Forces and potentials from energy bounds for ¹Σ⁺ and ³Σ⁺ in BLi⁶⁺ at R = 1.5 bohr

Two electrons move in the continuum around fixed nuclei: B and Li are a distance R apart, where R = 1.5. In atomic units Ĥ = h₁ + h₂ + 1/r₁₂, with h = −∇²/2 − 5/r_B − 3/r_Li. Energies omit the nuclear repulsion, 15/1.5 = 10. The point group is C∞v, of whose rotations about the z axis only multiples of 45° are used to sort the states. In each of the sectors ¹Σ⁺ (totally symmetric) and ³Σ⁺, the levels are E₀ ≤ E₁ ≤ …, with each multiplet counted once. What does an enclosure of E₀ prove about the exact state?

Bounds are rounded outwards (lower ones and ρ down, upper ones up), and the factor 2λ + 2c − s is rounded up. Relative widths come from the printed numbers.

Certified lower bounds on the levels of h include −14.513 (1σ), −7.954 (2σ), −5.040 (3σ) and −4.557 (4σ). Their sums bound the levels of Ĥ, as the repulsion is positive. Bazley's projection, 1/r₁₂ ≥ (Q r₁₂ Q)⁻¹ with Q spanned by the pairs of 35 orbitals, restores part of it:

sector | some low configurations without repulsion | Bazley's E₀ ≥ | Bazley's E₁ ≥
¹Σ⁺ | (1σ)² −29.026, 1σ 2σ −22.467, 1σ 3σ −19.553 | −26.351 | −21.722
³Σ⁺ | 1σ 2σ −22.467, 1σ 3σ −19.553, 1σ 4σ −19.070 | −21.743 | −18.544

A normalized ψ of K correlated Gaussians has λ = ⟨Ĥ⟩ and r = (Ĥ − λ)ψ. Even with half its kinetic energy, h is certified to stay above −30. So with T the electrons' kinetic energy and any s > 0, Ĥ + c ≥ (T + s)/2 for c = 60 + s/2. Given ρ ≤ E₁ and μ ≥ ⟨r|(Ĥ + c)⁻¹|r⟩, the weighted Temple inequality bounds λ − E₀ by ε = μ(ρ + c)/(ρ − λ). Where Bazley's bound on E₀ is closer, ε is the distance to that. The part χ of ψ orthogonal to the exact state lies above ρ and has ⟨χ|Ĥ − E₀|χ⟩ ≤ ε, so ‖χ‖² ≤ b = ε/(ρ − λ) and ⟨χ|T|χ⟩ ≤ τ = 2ε + (2λ + 2c − s)b. By hydrogen's inequality ⟨χ|1/r|χ⟩ ≤ ‖χ‖‖∇χ‖, its 1/r₁₂ is at most √(bτ), and its Σ1/r over both electrons twice that. For an operator A ≥ 0, √⟨A⟩ obeys the triangle inequality, so the exact mean lies between the two values (√⟨ψ|A|ψ⟩ ± √⟨χ|A|χ⟩)², once the larger is divided by 1 − b. Each step is rounded outwards, with μ covering the rounding of λ, and each ± has one more unit in its last digit for the rounding of the root before it.

¹Σ⁺ has ρ = −21.722, s = 20 and c = 70. Some smaller bases give:

K | λ | μ | ε | b | τ | √(T in ψ) ± √τ | exact T
16 | −26.0498 | 0.00618 | 0.0690 | 0.0160 | 1.23 | 4.69 ± 1.12 | [12, 35]
32 | −26.05251 | 0.000609 | 0.00679 | 0.00157 | 0.121 | 4.685 ± 0.349 | [18.8, 25.4]
64 | −26.052738 | 3.56×10⁻⁵ | 0.000397 | 9.17×10⁻⁵ | 0.00703 | 4.6851 ± 0.0840 | [21.1, 22.8]

At K = 128 (4.9 s), λ = −26.0527510 and μ = 2.53×10⁻⁶. Rounding up, ε = 0.0000283, b = 0.0000283/4.3307510 = 6.54×10⁻⁶, τ = 2·0.0000283 + 67.90·6.54×10⁻⁶ = 0.000501 and √(bτ) = 5.73×10⁻⁵.

A | mean in ψ | its root ± √(bound in χ) | exact mean | relative width
T | 21.95003 | 4.6851 ± 0.0225 | [21.73, 22.17] | 2.0%
1/r₁₂ | 2.804577 | 1.67469 ± 0.00758 | [2.779, 2.831] | 1.9%
Σ1/r_B | 9.35153 | 3.0580 ± 0.0109 | [9.28, 9.42] | 1.5%
Σ1/r_Li | 1.34990 | 1.1619 ± 0.0109 | [1.324, 1.376] | 3.9%

³Σ⁺ has ρ = −18.544, s = 20 and c = 70. Some smaller bases give:

K | λ | μ | ε | b | τ | √(T in ψ) ± √τ | exact T
32 | −21.7292 | 0.00227 | 0.0138 | 0.00434 | 0.360 | 4.129 ± 0.601 | [12, 23]
64 | −21.73025 | 0.000187 | 0.00302 | 0.000948 | 0.0786 | 4.129 ± 0.282 | [14.7, 19.5]
128 | −21.730330 | 1.58×10⁻⁵ | 0.000256 | 8.04×10⁻⁵ | 0.00667 | 4.1294 ± 0.0818 | [16.3, 17.8]

At K = 256 (19 s), λ = −21.7303352 and μ = 3.41×10⁻⁶. Rounding up, ε = 0.0000551, b = 0.0000551/3.1863352 = 1.73×10⁻⁵, τ = 2·0.0000551 + 76.54·1.73×10⁻⁵ = 0.00144 and √(bτ) = 0.000158.

A | mean in ψ | its root ± √(bound in χ) | exact mean | relative width
T | 17.05154 | 4.1294 ± 0.0381 | [16.73, 17.37] | 3.8%
1/r₁₂ | 0.71473 | 0.8454 ± 0.0127 | [0.693, 0.737] | 6.2%
Σ1/r_B | 5.73016 | 2.3938 ± 0.0179 | [5.64, 5.82] | 3.1%
Σ1/r_Li | 3.61527 | 1.9014 ± 0.0179 | [3.54, 3.69] | 4.1%

The total energy E is E₀ ∈ [λ − ε, λ] plus the centres' own 10. The virial theorem gives the force on a uniform stretch, −R dE/dR = E + ⟨T⟩:

state | E | E + ⟨T⟩ | dE/dR | the frame tends to
¹Σ⁺ | [−16.0528, −16.0527] | [5.6772, 6.1173] | [−4.08, −3.78] | expand
³Σ⁺ | [−11.7304, −11.7303] | [4.9996, 5.6397] | [−3.76, −3.33] | expand

The exact means are ordered as follows.
T: ³Σ⁺ < ¹Σ⁺
1/r₁₂: ³Σ⁺ < ¹Σ⁺
Σ1/r_B: ³Σ⁺ < ¹Σ⁺
Σ1/r_Li: ¹Σ⁺ < ³Σ⁺